Temple and Lehmann bounds for a two-Gaussian nucleon–nucleon potential in the s wave

In the continuum in three dimensions, H = −41.5∇² + V(r), in MeV and fm, with V(r) = 150e^(−1.5r²) − 240e^(−0.6r²). Bound the lowest level E with ℓ = 0, using N-term polynomials in r times r e^(−0.9r) or in r² times r e^(−0.3r²) as reduced radial functions. Errors are relative to the binding energy.

Bounds are rounded outwards (lower ones down, upper ones up). Errors and the gap come from the printed numbers.

Temple's bound, E ≥ ⟨H⟩ − σ²/(ρ − ⟨H⟩) with σ² = ⟨H²⟩ − ⟨H⟩², follows from (H − E)(H − ρ) ≥ 0. It needs a ρ above ⟨H⟩ and no higher than the rest of this sector's spectrum. Bargmann's limit on the number of levels, ∫ r max(−V, 0) dr/41.5 ≈ 3.614, doesn't exclude a second one, but a validated node count does, so ρ = 0. For reference, node counting gives −26.0271 < E < −26.0270. The tables give the N-term Ritz upper bound, that state's variance and Temple bound, and Lehmann's lower bound. Brackets give errors from the middle of the node count's interval.

For u = r e^(−0.9r), Hu/u = 74.7/r − 33.615 − 240e^(−0.6r²) + 150e^(−1.5r²). ⟨1/r⟩ = 0.9, ⟨e^(−0.6r²)⟩ ≈ 0.3368478 and ⟨e^(−1.5r²)⟩ ≈ 0.1666590, so ⟨H⟩ ≈ −22.2296. The square is 5580.09/r² − 5022.081/r + 1129.968225 − 35856e^(−0.6r²)/r + 16135.2e^(−0.6r²) + 57600e^(−1.2r²) + 22410e^(−1.5r²)/r − 10084.5e^(−1.5r²) − 72000e^(−2.1r²) + 22500e^(−3r²), so ⟨H²⟩ ≈ 9040 − 4520 + 1130 − 17673 + 5435 + 11608 + 7240 − 1681 − 8822 + 1939 ≈ 3696 and σ² ≈ 3202. Temple subtracts 3202/22.23 ≈ 144.0.
With u normalized and ru added, the matrices of 1, H and H² are S ≈ [[1, 1.66667], [1.66667, 3.7037]], H ≈ [[−22.2296, −39.9047], [−39.9047, −32.1621]] and G ≈ [[3695.9, −1575.31], [−1575.31, 5554.79]]. From the unrounded entries, Ritz's equation is λ² − 20.0034λ − 947.629 ≈ 0. Lehmann's bound, the best Temple bound in the span, is the root below ρ of det(G − ρH − λ(H − ρS)), here λ² − 419.488λ − 20569.4 ≈ 0.
N | Ritz | its σ² | its Temple bound | Lehmann
1 | −22.2 (15%) | 3200 | −167 (542%) | −167 (542%)
2 | −22.3 (14%) | 2500 | −135 (419%) | −44.4 (71%)
3 | −24.1 (7.4%) | 737 | −54.7 (110%) | −35.4 (36%)
4 | −25.47 (2.1%) | 185 | −32.8 (26%) | −32.2 (24%)
6 | −25.83 (0.76%) | 600 | −49.1 (89%) | −30.2 (16%)
8 | −25.92 (0.41%) | 160 | −32.1 (23%) | −26.96 (3.6%)
At N = 8 (1.7 s), the Ritz state's innermost 1% of probability carries 70% of σ², and its outermost 1% carries 1%.

For u = r e^(−0.3r²), Hu/u = 74.7 − 14.94r² − 240e^(−0.6r²) + 150e^(−1.5r²). ⟨r²⟩ = 5/2 = 2.5, ⟨e^(−0.6r²)⟩ = √2/4 ≈ 0.3535534 and ⟨e^(−1.5r²)⟩ = 2√14/49 ≈ 0.1527207, so ⟨H⟩ ≈ −24.5947. The square is 5580.09 − 2232.036r² + 223.2036r⁴ − 35856e^(−0.6r²) + 7171.2r²e^(−0.6r²) + 57600e^(−1.2r²) + 22410e^(−1.5r²) − 4482r²e^(−1.5r²) − 72000e^(−2.1r²) + 22500e^(−3r²), so ⟨H²⟩ ≈ 5580.090 − 5580.090 + 2325.038 − 12677.010 + 3169.253 + 11085.125 + 3422.471 − 488.924 − 7542.472 + 1530.931 ≈ 824.41 and σ² ≈ 219.51. Temple subtracts 219.51/24.595 ≈ 8.925.
Adding r²u gives S ≈ [[1, 2.5], [2.5, 10.4167]], H ≈ [[−24.5947, −58.5781], [−58.5781, 83.8213]] and G ≈ [[824.41, 2856.42], [2856.42, 26332.1]]. From the unrounded entries, Ritz's equation is λ² − 28.9240λ − 1318.31 ≈ 0. Lehmann's is λ² − 44.3986λ − 2466.67 ≈ 0.
N | Ritz | its σ² | its Temple bound | Lehmann
1 | −24.59 (5.5%) | 220 | −33.6 (29%) | −33.6 (29%)
2 | −24.6 (5.5%) | 205 | −33.0 (27%) | −32.3 (24%)
3 | −25.86 (0.64%) | 38.5 | −27.4 (5.3%) | −27.3 (4.9%)
4 | −25.92 (0.41%) | 35.6 | −27.3 (4.9%) | −27.3 (4.9%)
6 | −25.993 (0.13%) | 21.5 | −26.83 (3.1%) | −26.82 (3.0%)
8 | −26.015 (0.046%) | 10.2 | −26.41 (1.5%) | −26.40 (1.4%)
At N = 8 (0.1 s), the Ritz state's innermost 1% of probability carries 16% of σ², and its outermost 1% carries 7%.

With ρ = 0, the tables give at best −26.40 ≤ E ≤ −26.015, a gap of 1.5%.